Weighted clusters for the spin-1/2 Heisenberg model on the doubly decorated tungsten carbide net, J = (1, 0.8)

Spins 1/2 sit on the infinite tungsten carbide net with two extra sites in a row on every bond. Its 3D cell has 14 sites (A1, A2, B1 to B12), and B7(0,−1,−1) is B7 shifted by (0,−1,−1) cells. Each cell's 18 bonds form two symmetry classes:
class 1, J₁ = 1: A1–B1, A1–B2, A1–B4, A1–B5, A1–B8, A1–B12, A2–B3, A2–B6, A2–B7(0,−1,−1), A2–B9, A2–B10, A2–B11 (making six-arm stars)
class 2, J₂ = 0.8: B1–B7, B2–B3, B4–B11(0,0,1), B5–B6(−1,0,0), B8–B10(−1,0,1), B9–B12(0,−1,0) (making dimers)
H = Σ J Sᵢ·Sⱼ counts each bond once, with ħ = 1. Bound the ground-state energy per site, e.

Bounds are rounded outwards (lower ones down, upper ones up). Gaps and percentages come from the printed numbers.

Let c₁, c₂ be the means of ⟨S·S⟩ over each class. Then e = (6/7)c₁ + (12/35)c₂. Adding angular momenta shows c₁ + c₂ ≥ −1 on a two-arm star (B1, A1, B7) and 6c₁ ≥ −2 on a six-arm star (A1, B1, B2, B4, B5, B8, B12). Multiplying by 12/35 and 3/35 and summing gives e ≥ −0.5143.

Any state bounds e from above. These repeat a unit along the given cell vectors, perhaps with commuting or disjoint gates on top, so that interval arithmetic can evaluate them on the infinite lattice.
optimized unit | repeated by | e ≤
14 unentangled spins | (1,0,0) (0,1,0) (0,0,1) | −0.3 + 10⁻⁶
14 spins with 18 commuting gates exp(−iθSᶻSᶻ), one a bond, in local axes | (1,0,0) (0,1,0) (0,0,1) | −0.4146
one 14-site cluster | (1,0,0) (0,1,0) (0,0,1) | −0.3752
one 14-site cluster joined by two 4-site and three 2-site gates | (1,0,0) (0,1,0) (0,0,1) | −0.4264

For Anderson's cluster bound, spread one cell's total couplings, 12 for c₁ and 4.8 for c₂, over the matching terms in a cluster, to make an operator W. Averaged over its symmetry copies, ⟨W⟩ = 14e in the ground state, so e ≥ λ/14 for its lowest eigenvalue λ. The weights can be tuned, and other terms added with weights that cancel over equivalent places, since neither changes that average. These are six of 45 clusters tried with tuned weights, each the best trade-off of bound and simplicity in its size range, except IV, picked as a weaker contrast:
I, B1 with its two neighbours and two further sites: B1, B7, A1, B4, B8
II, B1 with its two neighbours and five further sites: B1, B7, A1, A2(0,1,1), B4, B8, B2, B5
III, B1 with its two neighbours and eight further sites: B1, B7, A1, B12, A2(0,1,1), B4, B8, B2, B5, B3, B6(−1,0,0)
IV, a class-2 bond with its two neighbours and eight further sites: B1, B7, A1, A2(0,1,1), B4, B8, B10(0,1,1), B11(0,1,1), B2, B5, B3(0,1,1), B6(0,1,1)
V, A1 with its six neighbours and six further sites: A1, B1, B2, B4, B5, B8, B12, B3, B7, B6(−1,0,0), B9(0,1,0), B11(0,0,1), B10(−1,0,1)
VI, A1 with its six neighbours and eight further sites: A1, B1, B12, B2, B5, B9(0,1,0), B4, B8, B7, B3, B6(−1,0,0), A2(0,1,0), B11(0,0,1), B10(−1,0,1), A2(0,1,1)

The table has certified lower bounds on e, with the number of free weights in brackets. The gap is from a row's best bound to the best trial state's energy, relative to that energy's magnitude, 0.4264.
cluster | sites | bonds by class | equal weights | tuned weights | added pair terms | added four-site terms | gap | seconds
I | 5 | 3+1 | −0.5697 | −0.5438 (1) | −0.5344 (2) | −0.5321 (3) | 25% | <0.1
II | 8 | 6+1 | −0.4990 | −0.4840 (3) | −0.4731 (7) | −0.4722 (18) | 11% | 0.2
III | 11 | 7+3 | −0.4904 | −0.4640 (5) | −0.4517 (18) | not run | 5.9% | 0.4
IV | 12 | 10+1 | −0.5223 | −0.4840 (2) | −0.4731 (5) | −0.4721 (16) | 11% | 0.7
V | 13 | 6+6 | −0.4512 | none free | none free | none free | 5.8% | 0.1
VI | 15 | 8+6 | −0.5067 | −0.4495 (3) | −0.4479 (16) | not run | 5.0% | 9
On VI, tuned weights close 71% of the gap from −0.5067 and added pair terms 2.0%. The 11 sites of III beat the 12 of IV by 0.0204.

Number the sites of V from 1 to 13. Equal weights put 2 for c₁ on 1–2, 1–3, 1–4, 1–5, 1–6, 1–7; 0.8 for c₂ on 2–9, 3–8, 4–12, 5–10, 6–13, 7–11. For total Sᶻ = 1/2, 3/2, 5/2, 7/2, 9/2, W's lowest levels are −6.3164, −5.8209, −5.1999, −4.4901, −3.7085, and no other sector goes below the least of them. Interval Cholesky factorization proves W ≥ −6.3165, so e ≥ −0.4512.

The best lower bound is the table's entry for VI with added pair terms, whose certificate isn't printed. So −0.4479 ≤ e ≤ −0.4264, which is 0.1264 to 0.1479 below the unentangled state's −0.3. Quantum Monte Carlo on 896 sites at temperature 1/40 gives an uncertified −0.4325 ± 0.0001, 72% of the way from the lower bound to the upper.
uncertified mean | optimum of cluster VI | best trial state | difference × coefficient in e
c₁ | −0.2917 | −0.2803 | 0.0098
c₂ | −0.5770 | −0.5432 | 0.0116
The last column adds up to 0.0214, which differs from cluster VI's gap of 0.0215 owing to rounding.

Reusing cluster V, without added terms, at other values of J₂ gives these bounds, beside its uncertified means:
J₂ | e ≥ | c₁ | c₂
0.2 | −0.3175 | −0.33 | −0.42
0.4 | −0.3571 | −0.32 | −0.50
0.6 | −0.4023 | −0.30 | −0.55
1 | −0.5025 | −0.28 | −0.61
1.2 | −0.5554 | −0.27 | −0.63
1.6 | −0.6647 | −0.26 | −0.65
Used as a trial state at another J₂, the original ground state has energy e + ((3/7)c₂)(J₂ − 0.8), which can't be below that row's bound. Since e ≤ −0.4264, J₂ = 1.6 gives c₂ ≥ (−0.6647 + 0.4264)/(12/35) ≥ −0.696 and J₂ = 0.2 gives c₂ ≤ (−0.3175 + 0.4264)/(−9/35) ≤ −0.423.